The dipole moment μ_z of quintet VF from energy bounds alone

VF has a bond of 1.79 Å, with z pointing from V to F. Ĥ is the Coulomb Hamiltonian of 10 electrons (22 more are frozen) in 9 orbitals: 8σ² 3π⁴ 9σ¹ 4π¹ 1δ² of Hartree–Fock (ROHF) in def2-TZVP, and the 2 virtual combinations closest to the MINAO space. The open π shell mixes σ with δ, and labels give the larger part. Its rounded integrals define a finite-basis problem, not the continuum one. Energies are in mEh, with totals counted from E(ROHF) = −1042.424 Eh. The spin-averaged Fock levels are 8σ −592 (94% on F), 3π −569/−562, 9σ −109 (99% on V), 4π −85/229, 1δ −80/−75 and 10σ 264 (94% on V). Percentages are uncertified weights of orbitals on atoms and, below, of vectors in excitations i → a of the ROHF determinant (only the largest are listed).

ψ is the lowest of 670 ⁵B₁ states (in C₂v), and A is the dipole moment μ_z, Σqz over all charges q, about the centre of nuclear charge (in D). Operators are projected on these states. Enclose ⟨A⟩ in ψ from the concavity of the lowest energy of Ĥ + λA, using a sharp floor under the second level and these trial states, found anew at each λ in fixed orbitals: configuration interaction truncated by excitation rank. Bounds are rounded outwards. Widths are taken from the printed bounds; other table entries, intermediate steps and diagnostics use unrounded values.

As exceptions, the worked example's bounds on ⟨A⟩, its δ, each λ* and ratios quoted in the text come from the printed numbers. The Ritz bound U is rounded up, and Temple's L down.

Shell by shell, ROHF gives 19.343 (frozen electrons) − 2×5.947 (8σ) − 4×5.934 (3π) + 4.756 (9σ) + 2.597 (4π) + 2×2.819 (1δ) ≈ −3.3. A's spectrum lies between A₋ = −7.8 and A₊ = 42.6. With ψ as a trial state, the lowest ⁵B₁ level of Ĥ + λ(A + 3.3) obeys E₀(λ) ≤ E₀(0) + λ(⟨A⟩ + 3.3). So ⟨A⟩ is enclosed by a Ritz bound U ≥ E₀(0) and Temple's L = E − σ²/(β − E) ≤ E₀(±λ), where E and σ are a trial state's mean energy and spread. β is the second level (at λ = 0, 93% 1δ → 10σ) rounded down, and is proved by an untimed Cholesky factorization after lifting the lowest state. λ is in mEh per D.

CISD (121 functions) has U = −5.5. At λ = 20, L = −11.10 − 24.433²/(56 + 11.10) ≈ −20.0, so ⟨A⟩ ≥ −3.3 + (−20.0 + 5.5)/20 ≈ −4.1. At λ = −20, L = −20.14 − 35.987²/(51 + 20.14) ≈ −38.4, so ⟨A⟩ ≤ −3.3 + (−5.5 + 38.4)/20 ≈ −1.6.
λ | E | σ | β | L | ⟨A⟩
−50 | −180.0 | 54.3 | −175 | −770.4 | ≤ 12.0
−20 | −20.1 | 36.0 | 51 | −38.4 | ≤ −1.6
−10 | −9.8 | 33.3 | 59 | −26.0 | ≤ −1.2
−5 | −7.0 | 31.7 | 61 | −21.9 | ≤ 0.0
0 | −5.6 | 30.1 | 62 | −19.0 | –
5 | −5.3 | 28.5 | 61 | −17.6 | ≥ −5.8
10 | −6.1 | 27.1 | 60 | −17.2 | ≥ −4.5
20 | −11.1 | 24.4 | 56 | −20.0 | ≥ −4.1
50 | −68.5 | 22.2 | 19 | −74.2 | ≥ −4.7

Summed over excited states, the uncertified curvature −E₀″(0) is χ = 2×0.899²/174 (93% 9σ → 10σ) + 2×1.20²/468 (75% 8σ → 10σ) + 2×1.47²/559 (31% 3π 1δ → 4π 10σ) + 2×1.41²/565 (29% 3π 1δ → 4π 10σ) + … ≈ 0.0468. If the uncertainty δ = U − L(0) = 13.5 and χ stayed constant, ±λ would give a width of 2δ/λ + χλ, which is least, 2.2, at λ* = √(27.0/0.0468) ≈ 24. Of the actual 2.5, rounding aside, about 56% comes from the errors of L, 43% from curvature and the rest from the error of U. Upper bounds E cannot replace L: doing so at λ = ±0.2 would claim [−3.1315, −3.1222], and miss the true −3.1177.

For each trial space, trying round λ in a range set by λ*, the excitation gap and A's spread, and with the width in units of 0.176, the distance from ROHF's −3.294 to the uncertified true −3.118:
trial | dimension | ms each | δ | λ* | best λ tried | lower | upper | width
ROHF | 1 | <0.1 | 95 | 64 | ±20 | A₋ | 7 | 84
CIS | 16 | 0.2 | 95 | 64 | ±20 | −6 | 8 | 80
CISD | 121 | 0.6 | 14 | 24 | ±20 | −4.1 | −1.6 | 14
CISDT | 397 | 6 | 0.47 | 4.5 | ±5 | −3.33 | −2.89 | 2.5
CISDTQ | 625 | 19 | 0.00043 | 0.14 | ±0.1 | −3.125 | −3.111 | 0.080

From CISD to CISDTQ, δ shrinks 33000-fold and the width 180-fold. The ROHF value, −3.2945, is first excluded by CISDTQ, and that proves that correlation in this space raises ⟨A⟩ by 0.169 to 0.184 D. ⟨A⟩ is negative, as CISD is the first to prove, so that the F end is the negative one. Of the uncertified shift, 0.176, changes of occupation (chiefly 8σ −0.003, 3π −0.003, 4π +0.003, 1δ −0.023 and 10σ +0.026) supply 0.043. The other 0.133 is off-diagonal, A_pq times the density matrix, with its largest terms from 8σ–10σ (2×1.56×0.0231 ≈ 0.072), 3π–4π (2×1.13×0.0248 ≈ 0.056) and 1δ–10σ (2×0.399×(−0.0459) ≈ −0.037).